Ground-state conditions that use the Hamiltonian: 4 electrons in 5 orbitals of VO₃⁻ with its V–O4 bond stretched to 3.40 Å

VO₃⁻, trigonal planar at the metal, with its V–O4 bond stretched from 1.64 to 3.40 Å. It lies in the yz plane. We keep 4 electrons in 5 delocalized RHF/def2-SVP orbitals, named by their main parts, and freeze the other 44. Filled in the mean field: 1 = px(O2) + dxz(V), 2 = px(O2) − dxz(V). Empty: 3 = px(O4), 4 = s(V), 5 = dxy(V).

H = Σ h_pq E_pq + ½ Σ (pq|rs)(E_pq E_rs − δ_qr E_ps), where E_pq = a_p†a_q + b_p†b_q, and a and b annihilate up and down electrons. Our bounds are for this finite model, defined by these rounded integrals, with h_pq = h_qp, (pq|rs) = (qp|rs) = (rs|pq) and all others zero. All energies are in millihartree.
h11 = −1482, h22 = −1361, h33 = −497, h44 = −915, h55 = −1314, h12 = 28, h13 = −36, h15 = 46, h23 = 139, h25 = 40, h35 = 17
(11|11) = 515, (11|22) = 458, (11|33) = 144, (11|44) = 293, (11|55) = 450, (22|22) = 480, (22|33) = 174, (22|44) = 315, (22|55) = 494, (33|33) = 760, (33|44) = 163, (33|55) = 159, (44|44) = 270, (44|55) = 340, (55|55) = 606
(12|12) = 148, (13|13) = 6, (14|14) = 8, (15|15) = 47, (23|23) = 24, (24|24) = 15, (25|25) = 37, (34|34) = 1, (35|35) = 1, (45|45) = 6
(11|12) = 34, (11|13) = 6, (11|15) = 26, (11|23) = −55, (11|25) = 24, (11|35) = −10, (22|12) = −62, (22|13) = 21, (22|15) = −11, (22|23) = −55, (22|25) = −19, (22|35) = −3, (33|12) = −22, (33|13) = −15, (33|15) = −8, (33|23) = 89, (33|25) = −6, (44|12) = −46, (44|13) = 13, (44|15) = −22, (44|23) = −26, (44|25) = −17, (55|12) = −106, (55|13) = 29, (55|15) = −52, (55|23) = −61, (55|25) = −41
(12|13) = −26, (12|15) = 68, (12|23) = 10, (12|25) = 49, (12|35) = −6, (13|15) = −12, (13|23) = −6, (13|25) = −9, (13|35) = 1, (14|24) = −3, (14|34) = 1, (14|45) = −2, (15|23) = 2, (15|25) = 19, (15|35) = −2, (23|25) = 3, (23|35) = 1, (24|34) = −1, (24|45) = −1, (25|35) = −5

We want to raise a lower bound on the energy E of the lowest singlet by using that it is an eigenstate, and not just any state. The variational 2-RDM (two-electron reduced density matrix) lower bound, or bootstrap, is a semidefinite program. Its unknowns are the one- and two-body moments (expectation values), and it minimizes ⟨H⟩ under conditions that the true state meets. The moments that it finds, the minimizer, need not be those of any state. They can be taken real, and averaged over spin rotations and the changes of orbitals' signs that leave H unchanged. They obey the sum rules ⟨N⟩ = 4, ⟨E_pq N⟩ = 4⟨E_pq⟩ and ⟨S²⟩ = 0, with ⟨b_p†a_q S₊⟩ = 0 since S₊ = Σ a_p†b_p annihilates a singlet. The usual conditions are ⟨O†O⟩ ≥ 0 for every O that removes two electrons (the P condition), adds two (Q) or moves one (G), and each splits into a singlet and a triplet block by the spin of O. We first tried the removal, attachment and spin-flip conditions below on top of P, Q and G, with thresholds just under the exact ones, but together they closed under 1% of the gap. So, to give them more to do, we start with P and Q alone. At each step we try further conditions, going on to larger ones, up to a limit, if none gains much. We shortlist them by their results, and from that list keep the cheapest that gains at least half as much as the best.

For orbital 1, say, α1 = a1†a1, β1 = b1†b1, α1′ = 1 − α1, n1 = E11, m1 = 2 − n1, S1 is its spin, and z1, s1 and d1 project on zero, single and double occupation. A configuration lists the number of electrons in each orbital. The upper bound comes from a trial state, here the lowest singlet eigenvector, at −3175.353. Its main configurations, with their weights rounded down, are 22000 61.2%, 21100 22.6%, 11101 4.1%, 20101 3.1%, 12100 3.0%, 02101 1.6%. Numbers are computed in floating point unless they are called proved. Proved bounds are rounded outwards. Unproved energies and gains can be off by 1 in their last digit, as we round them so that they add up. Working uses the printed numbers, an expectation value given without working uses the unrounded moments, and a 0 may be a small number rounded.

If O takes the state into sectors whose energies are all at least E + Δ, then ⟨O†[H, O]⟩ ≥ Δ⟨O†O⟩. With O a combination of single annihilators (removal) or creators (attachment), this is a matrix condition on the two-body moments, as in the extended Koopmans theorem. For spin flips, O is a combination of the a_p†b_q, and we add the same inequality for O†, which cancels the three-body terms.

We need proved thresholds Δ. The trial state proves E ≤ −3175.352, and P, Q and G prove these bounds on the neighbouring sectors, all rounded outwards.
Removing an electron gives a doublet, at least −3109.026. So removal energies are at least −3109.026 − (−3175.352) ≥ 66.
Adding an electron gives a doublet, at least −3066.820. So attachment energies are at least −3066.820 − (−3175.352) ≥ 108.
Flipping a spin gives a triplet, at least −3169.359. So spin-flip energies are at least −3169.359 − (−3175.352) ≥ 5.

Step 1. P and Q give −3349.663, which leaves a gap of 174.310. We show a few of the moments, rounded, in units of 10⁻³. We mostly pick ones that differ a lot from the trial state's, or that a test below depends on.
moment | meaning | trial state | minimizer
d3 | px(O4) doubly occupied | 17 | 22
n3 | electrons in px(O4) | 387 | 883
n5 | electrons in dxy(V) | 127 | 698
z1 | orbital 1 empty | 26 | 251
m1m2 | holes in orbital 1 times holes in orbital 2 | 63 | 996
n3n5 | electrons in px(O4) times electrons in dxy(V) | 108 | 1495
E21² | a pair from orbital 1 to orbital 2 | −36 | −495
Against the trial state, the minimizer changes the terms of H that move no electrons by +119.78. Among the others, it saves most on moving a pair from orbital 1 to orbital 2 (−67.87), then an electron from orbital 1 to orbital 2 (−62.72), then an electron from orbital 1 to dxy(V) (−54.30).
With K = n3 + n4 + n5 electrons excited, ⟨K(K − 1)⟩/⟨K⟩ would be 1 for double excitations alone. It is 0.55 in the trial state and 1.98 in the minimizer, whose excitations come in larger bunches.

The largest Δ at which each condition holds in the trial state is 68 for removal, 161 for attachment and 15 for spin flips, and in the minimizer 22, −96 and 0. That leaves out the eigenvectors of the right-hand side's matrix with eigenvalues under 0.0001.

At each step we search separately for broken removal, attachment and spin-flip inequalities, and reserve up to two numbered tests for them in this step, and up to one in each later step, even if other kinds of test promise more. To find the other numbered tests, we scan thousands of simple inequalities at the minimizer, and pick a few that it breaks, favouring short ones with a large estimated gain. For contrast, we sometimes add one that it meets.

(1) This tests the energy of adding an electron to orbitals 1, 2 and 5, with O = 3 a1† + 2 a2† + a5†. We write out the commutator's largest terms, with the moments as plain numbers, and add the others last.
⟨O†[H, O]⟩ = ⟨−2390.75 m1m2 + 1756.5 m1n5 − 4917 z1 + 1656 E51m2 + 759 m2n5 − 1339.5 m1 + 564.75 m1n3 + …⟩ = −2390.75(0.9963) + 1756.5(1.1045) − 4917(0.251) + 1656(−0.5672) + 759(1.1844) − 1339.5(0.6633) + 564.75(1.0536) + 1489.04 ≈ −520.77
⟨O†O⟩ = ⟨1 + (9/2) m1 + 2 m2 − ½ n5 − 6 E21 − 3 E51 − 2 E52⟩ = 6.1811
With Δ = 108, ⟨O†[H, O]⟩ − Δ⟨O†O⟩ = −520.77 − 108(6.1811) ≈ −1188.33, which is impossible. The trial state gives 306.89. Mixing in 1188.33/1495.22 ≈ 79% of the trial state would repair it, so alone it can close at most that much of the gap.

(2) This tests the energy of removing an electron from orbital 2 and px(O4), with O = b2 + 5 b3.
⟨O†[H, O]⟩ = ⟨2148.5 m2n3 − 1835 n3n5 + 1657.5 m1n3 − 1747 n3 − 5837 E32n3 − 19445 d3 + 794 S2·S3 + …⟩ = 2148.5(1.3676) − 1835(1.4951) + 1657.5(1.0536) − 1747(0.8826) − 5837(−0.1287) − 19445(0.0218) + 794(−0.2934) + (−190.6) ≈ 302.98
⟨O†O⟩ = ⟨1 − ½ m2 + (25/2) n3 + 5 E32⟩ = 12.5872
With Δ = 66, ⟨O†[H, O]⟩ − Δ⟨O†O⟩ = 302.98 − 66(12.5872) ≈ −527.78, which is impossible. The trial state gives 31.9.

(3) An orbital that is empty or doubly occupied acts as a spin ½ (Anderson's pseudospin), which adding a pair flips. W = ¼[(n3 − 1)(n5 − 1) + (E35² + E53²)] is a product of the pseudospins of px(O4) and dxy(V). It is ¼ or −¾ if neither is singly occupied, and otherwise 0. So W ≤ ¼(1 − s3).
⟨¼(1 − s3) − W⟩ = ⟨¼ n5 + ½ d3 − ¼ n3n5 − ½ E53²⟩ = ¼(698) + ½(22) − ¼(1495) − ½(1) ≈ −189, which is impossible. The trial state gives 7.

Erdahl's T1 condition is ⟨O†O + OO†⟩ ≥ 0 for any sum O of products of three annihilators. The three-body terms cancel. T2 is like T1, but for products of a creator followed by two annihilators. T2′ extends T2 by letting each of its two squares add its own single annihilators, on any of the same orbitals, to O. Three sets in braces give the orbitals for each of O's three factors. Doublet or quartet limits O to that spin. We can ask that a few orbitals have a positive reduced density matrix, with only the electron numbers and spins that the other orbitals can complete. Its higher moments are new unknowns, shared with any other condition on those orbitals.
A condition's cost is its number of Lagrange multipliers: one for an equation or inequality, and r(r + 1)/2 for each spin block with r rows, which makes 1000 for P, Q and G. Its least eigenvalue is that of its matrix at the current minimizer, in the moments' units, with a row for each distinct product of operators. Its gain is the rise in the bound when we add it and solve again. A density matrix has a row for each allowed state. Higher moments are chosen to make the least eigenvalue as large as possible, even where kept conditions share them.
To search for good orbitals for a type of condition, we estimate the gains of many choices, solve with up to three of the most promising, and list the best. Other candidates may just take the orbitals of a numbered test. In all we solve with 13 conditions, and list 10.
condition | cost | least eigenvalue | gain
(1) alone | 1 | – | 81.478
(2) alone | 1 | – | 106.905
removal energies ≥ 66 | 15 | – | 123.295
density matrix of {3,5} | 15 | −97 | 22.827
attachment energies ≥ 108 | 15 | – | 86.835
T2′ on {5}†{3}{3} | 15 | −378 | 21.968
doublet T1 on {5}{1,2}{1,2,5} | 21 | −383 | 108.379
singlet G | 325 | −863 | 166.604
triplet G | 325 | −125 | 3.573
spin-flip energies ≥ 5 | 325 | – | 2.201
We keep (2) alone, and the gap falls to 67.405.

Step 2.
moment | meaning | trial state | minimizer
n4 | electrons in s(V) | 3 | 441
n4n5 | electrons in s(V) times electrons in dxy(V) | 0 | 553
S1·S2 | spin correlation of orbital 1 and orbital 2 | 9 | 84
S2·S4 | spin correlation of orbital 2 and s(V) | 0 | −166
E21 | an electron from orbital 1 to orbital 2 | 85 | 149
⟨K(K − 1)⟩/⟨K⟩ is 1.61, against 0.55 in the trial state.

(4) This tests the energy of removing an electron from s(V), with O = b4.
⟨O†[H, O]⟩ = ⟨153.75 m2n4 − 168.5 n4n5 − 139 n4 + 144.5 m1n4 + 22 E51n4 − 270 d4 + 46 E21n4 + …⟩ = 153.75(0.6363) − 168.5(0.5535) − 139(0.4407) + 144.5(0.4226) + 22(−0.3843) − 270(0.026) + 46(−0.092) + (−7.16) ≈ −22.49
⟨O†O⟩ = ⟨½ n4⟩ = 0.2204
With Δ = 66, ⟨O†[H, O]⟩ − Δ⟨O†O⟩ = −22.49 − 66(0.2204) ≈ −37.04, which is impossible. The trial state gives 0.52.

(5) The spin of orbital 2 can couple to orbital 1 only while that holds one electron, and S1·S2 is −¾ in a singlet and ¼ in a triplet. So S1·S2 ≤ ¼ s1.
⟨¼ s1 − S1·S2⟩ = ¼(116) − 84 = −55, which is impossible. The trial state gives 11.2.

The stability condition is ⟨[O†, [H, O]]⟩ ≥ 0 for every combination O of the E_pq, which keeps N and S and so can't lower the energy.
We solve with 12 conditions, and list 11.
condition | cost | least eigenvalue | gain
(4) alone | 1 | – | 11.748
density matrix of {1,2} | 15 | −59 | 14.517
removal energies ≥ 66 | 15 | – | 16.390
attachment energies ≥ 108 | 15 | – | 0.000
(5) for every choice of orbitals | 20 | – | 2.368
doublet T1 on {5}{1,2}{1,2,5} | 21 | −228 | 31.040
T2′ on {1}†{2}{1,2} | 29 | −153 | 5.697
triplet G | 325 | −117 | 11.577
spin-flip energies ≥ 5 | 325 | – | 8.764
stability condition | 325 | – | 0.157
singlet G | 325 | −466 | 59.699
The last addition has cut the gain of attachment energies ≥ 108 from 86.835 to 0.000. We keep doublet T1 on {5}{1,2}{1,2,5}, and the gap falls to 36.365.

Step 3.
moment | meaning | trial state | minimizer
d4 | s(V) doubly occupied | 2 | 61
n4 | electrons in s(V) | 3 | 81
m2n4 | holes in orbital 2 times electrons in s(V) | 6 | 147
n3n5 | electrons in px(O4) times electrons in dxy(V) | 108 | 163
E21 | an electron from orbital 1 to orbital 2 | 85 | 142
⟨K(K − 1)⟩/⟨K⟩ is 0.93, against 0.55 in the trial state.

(6) This tests the energy of removing an electron from orbitals 1, 2 and 3, with O = −b1 + 3 b2 + 18 b3.
⟨O†[H, O]⟩ = ⟨27316.5 m2n3 − 21891 n3 − 70497 E32n3 − 251316 d3 + 21847.5 m1n3 − 23827.5 n3n5 + 9666 S2·S3 + …⟩ = 27316.5(0.3824) − 21891(0.3904) − 70497(−0.1138) − 251316(0.0216) + 21847.5(0.2153) − 23827.5(0.1633) + 9666(−0.206) + 3082.06 ≈ 6397.32
⟨O†O⟩ = ⟨10 − ½ m1 − (9/2) m2 + 162 n3 − 3 E21 − 18 E31 + 54 E32⟩ = 99.1066
With Δ = 66, ⟨O†[H, O]⟩ − Δ⟨O†O⟩ = 6397.32 − 66(99.1066) ≈ −143.72, which is impossible. The trial state gives 364.61. So alone it can close at most 143.72/508.33 ≈ 28% of the gap.

(7) An odd number of electrons in orbital 1 leaves a net spin. With Y = m1 − 1 and T = S1 − 2 S4, Y + 2Tz is odd, so its square is at least 1, and averaging over rotations gives 3Y² + 4T² ≥ 3.
⟨Y²⟩ = ⟨1 − m1 + 2 z1⟩ = 1000 − 173 + 2(46) = 919
⟨T²⟩ = ⟨¾ s1 + 3 s4 − 4 S1·S4⟩ = ¾(80) + 3(−41) − 4(21) = −147
⟨3Y² + 4T² − 3⟩ = 3(919) + 4(−147) − 3000 = −831, which is impossible. The trial state gives 0.

We solve with 10 conditions, and list 8.
condition | cost | least eigenvalue | gain
(7) alone | 1 | – | 1.404
(6) alone | 1 | – | 1.316
attachment energies ≥ 108 | 15 | – | 0.000
removal energies ≥ 66 | 15 | – | 2.355
doublet T1 on {3}{4}{1,2,5} | 21 | −33 | 2.656
singlet G | 325 | −195 | 29.272
triplet G | 325 | −40 | 6.137
spin-flip energies ≥ 5 | 325 | – | 0.000
We keep singlet G, and the gap falls to 7.093.

Step 4. The unit is now 10⁻⁴.
moment | meaning | trial state | minimizer
m2 | holes in orbital 2 | 3852 | 4733
n3 | electrons in px(O4) | 3869 | 4776
m1n3 | holes in orbital 1 times electrons in px(O4) | 1282 | 2161
m2n3 | holes in orbital 2 times electrons in px(O4) | 4014 | 4998
E32 | an electron from orbital 2 to px(O4) | 4623 | 4433
Against the trial state, the minimizer changes the terms of H that move no electrons by +22.23. Among the others, it saves most on moving an electron from orbital 2 to px(O4) (−8.58), then two electrons from orbital 1 to orbital 2 and dxy(V) (−5.58), then a pair from orbital 1 to orbital 2 (−3.59).
⟨K(K − 1)⟩/⟨K⟩ is 0.77, against 0.55 in the trial state.

(8) This tests the amplitude for moving an electron from orbital 2 to px(O4) with the T1 operators u = a1a3b3, v = a2a3b3, w = a1a2b3 and x = a3b3a5, writing (u,v) for ⟨u†v + vu†⟩.
(u,u) = ⟨α1α3β3 + α1′α3′β3′⟩ = ⟨½ m1 + d3 − ½ m1n3⟩ = 41
(v,v) = ⟨α2α3β3 + α2′α3′β3′⟩ = ⟨½ m2 + d3 − ½ m2n3⟩ = 92
(w,w) = ⟨α1α2β3 + α1′α2′β3′⟩ = ⟨½ n3 + ¼ m1m2 − ¼ m1n3 − ¼ m2n3 + ⅓ S1·S2 − ⅓ S1·S3 − ⅓ S2·S3⟩ = 1932
(x,x) = ⟨α3β3α5 + α3′β3′α5′⟩ = ⟨1 − n3 − ½ n5 + d3 + ½ n3n5⟩ = 5595
(u,v) = ⟨−a2†a1 + a2†a1α3 + a2†a1β3⟩ = ⟨−½ E21 + ½ E21n3⟩ = −6
(u,w) = ⟨−a3†a2α1′ + a3†a2β3⟩ = ⟨½ E32n3 − ⅙ E32m1 − ⅙ E31E12⟩ = −714
(u,x) = ⟨−a5†a1 + a5†a1α3 + a5†a1β3⟩ = ⟨−½ E51 + ½ E51n3⟩ = 459
(v,w) = ⟨a3†a1α2′ − a3†a1β3⟩ = ⟨−½ E31n3 + ⅙ E31m2 + ⅙ E32E21⟩ = −347
(v,x) = ⟨−a5†a2 + a5†a2α3 + a5†a2β3⟩ = ⟨−½ E52 + ½ E52n3⟩ = 567
(w,x) = ⟨−a3†a5†a2a1⟩ = ⟨−⅙ E31E52 + ⅙ E51E32⟩ = −671
For O = 9u + 5v + 3w − x, (O,O) = 81(41) + 25(92) + 9(1932) + 5595 + 90(−6) + 54(−714) − 18(459) + 30(−347) − 10(567) − 6(−671) = −30808, which is impossible. The trial state gives 5519. So alone it can close at most 30808/36327 ≈ 85% of the gap.

(9) X = n3 − n5 takes integer values, so X² ≥ X.
⟨X⟩ = ⟨n3 − n5⟩ = 4776 − 1637 = 3139
⟨X²⟩ = ⟨n3 + n5 + 2 d3 + 2 d5 − 2 n3n5⟩ = 4776 + 1637 + 2(225) + 2(222) − 2(1929) = 3449
⟨½X(X − 1)⟩ = ½(3449) − ½(3139) = 155, so it holds. The trial state gives 496.

We solve with 8 conditions, and list 7.
condition | cost | least eigenvalue | gain
(8) alone | 1 | – | 1.445
(8) with any coefficients | 10 | −271 | 1.553
attachment energies ≥ 108 | 15 | – | 0.000
removal energies ≥ 66 | 15 | – | 0.044
doublet T1 on {3}{2,3}{1,3,5} | 28 | −324 | 1.935
spin-flip energies ≥ 5 | 325 | – | 0.000
triplet G | 325 | −129 | 0.883
We keep (8) alone, and the gap falls to 5.648.

Step 5.
moment | meaning | trial state | minimizer
n4 | electrons in s(V) | 35 | 260
m1n4 | holes in orbital 1 times electrons in s(V) | 9 | 513
S2·S4 | spin correlation of orbital 2 and s(V) | 0 | −36
E52n4 | an electron from orbital 2 to dxy(V), times electrons in s(V) | −2 | 248
E21E51 | electrons from orbital 1 to orbital 2 and from orbital 1 to dxy(V) | −846 | −1107
⟨K(K − 1)⟩/⟨K⟩ is 0.74, against 0.55 in the trial state.

(10) This tests the energy of flipping a spin in s(V), with O = a4†b4.
⟨[O†, [H, O]]⟩ = ⟨40 S2·S4 + (4/3) E52n4 + (8/3) E42E54 + 8 E41E24 + 4 E21n4 + (8/3) E51n4 + (8/3) E42E34 + …⟩ = 40(−0.0036) + (4/3)(0.0248) + (8/3)(−0.008) + 8(−0.001) + 4(−0.0018) + (8/3)(−0.0022) + (8/3)(0.0022) + (−0.01) ≈ −0.16
⟨O†O + OO†⟩ = ⟨n4 − 2 d4⟩ = 0.0042
With Δ = 5, ⟨[O†, [H, O]]⟩ − Δ⟨O†O + OO†⟩ = −0.16 − 5(0.0042) ≈ −0.18, which is impossible. The trial state gives 0.

(11) This tests the amplitude for moving a pair from orbital 2 to s(V) with the G operators u = b2†a4, v = b5†a4 and w = b4†a2.
⟨u†u⟩ = ⟨β2′α4⟩ = ⟨¼ m2n4 + ⅓ S2·S4⟩ = ¼(344) + ⅓(−36) = 74
⟨v†v⟩ = ⟨α4β5′⟩ = ⟨½ n4 − ¼ n4n5 + ⅓ S4·S5⟩ = ½(260) − ¼(366) + ⅓(3) = 39.5
⟨w†w⟩ = ⟨α2β4′⟩ = ⟨1 − ½ m2 − ½ n4 + ¼ m2n4 + ⅓ S2·S4⟩ = 10000 − ½(4241) − ½(260) + ¼(344) + ⅓(−36) = 7823.5
⟨u†v⟩ = ⟨−b5†b2α4⟩ = ⟨−⅓ E52n4 − ⅙ E42E54⟩ = −⅓(248) − ⅙(−80) ≈ −69
⟨u†w⟩ = ⟨−a4†b4†b2a2⟩ = ⟨−½ E42²⟩ = −½(−1490) = 745
⟨v†w⟩ = ⟨−a4†b4†b5a2⟩ = ⟨−½ E42E45⟩ = −½(107) = −53.5
For O = 10u + 8v − w, ⟨O†O⟩ = 100(74) + 64(39.5) + 7823.5 + 160(−69) − 20(745) − 16(−53.5) = −7332.5, which is impossible. The trial state gives 5106. So alone it can close at most 7332.5/12438.5 ≈ 59% of the gap.

Braces limit O to some orbitals.
We solve with 17 conditions, and list 11.
condition | cost | least eigenvalue | gain
(10) alone | 1 | – | 0.109
(11) alone | 1 | – | 0.121
density matrix of {1,2} | 15 | −15 | 0.125
attachment energies ≥ 108 | 15 | – | 0.000
removal energies ≥ 66 | 15 | – | 0.000
doublet T1 on {5}{1,2}{2,3} | 28 | −124 | 0.898
T1 on {1,2,5} | 37 | −65 | 0.322
doublet T1 on {1,5}{2,3}{2,5} | 78 | −192 | 1.865
T2′ on {1,2,3}†{1}{3} | 84 | −66 | 0.340
triplet G | 325 | −166 | 1.014
spin-flip energies ≥ 5 | 325 | – | 0.109
The last addition has raised the gain of spin-flip energies ≥ 5 from 0.000 to 0.109. We keep doublet T1 on {1,5}{2,3}{2,5}, and the gap falls to 3.783.

How much does the threshold matter? The least removal energy, from the sectors' lowest eigenvalues, is 67.0. We impose the removal condition with several thresholds, valid or not.
Δ | bound at the start | with our other additions
16 | −3349.663 | −3179.136
66 | −3226.368 | −3179.136
73 | −3210.835 | −3178.701
118 | −3171.764 | −3166.545
168 | over 100 above the trial state | over 100 above the trial state
From Δ = 118 on, a result lies above the trial state's −3175.353. So a threshold that is only guessed can give a false bound.

Our five additions cost 426. Leaving out each addition in turn would lose 0.000, 0.035, 20.542, 0.129 and 1.865. So (2) could now be dropped. For comparison, P, Q and G leave 6.843 alone, or 0.053 with all of T2′.

For the conditions that we kept, the Lagrange multipliers write H as a constant plus terms with nonnegative expectation values (a sum-of-squares certificate, too long to print). Rounding them and the trial state, checking in exact arithmetic and rounding the result outwards proves −3179.136 ≤ E ≤ −3175.352.
Evaluating the certificate in the trial state shows where the remaining gap is, rounded so as to add up: 1.192 in P, 0.211 in Q, 0.130 in doublet T1 on {5}{1,2}{1,2,5}, 1.659 in singlet G, 0.261 in (8) and 0.330 in doublet T1 on {1,5}{2,3}{2,5}. The other condition has under 0.001.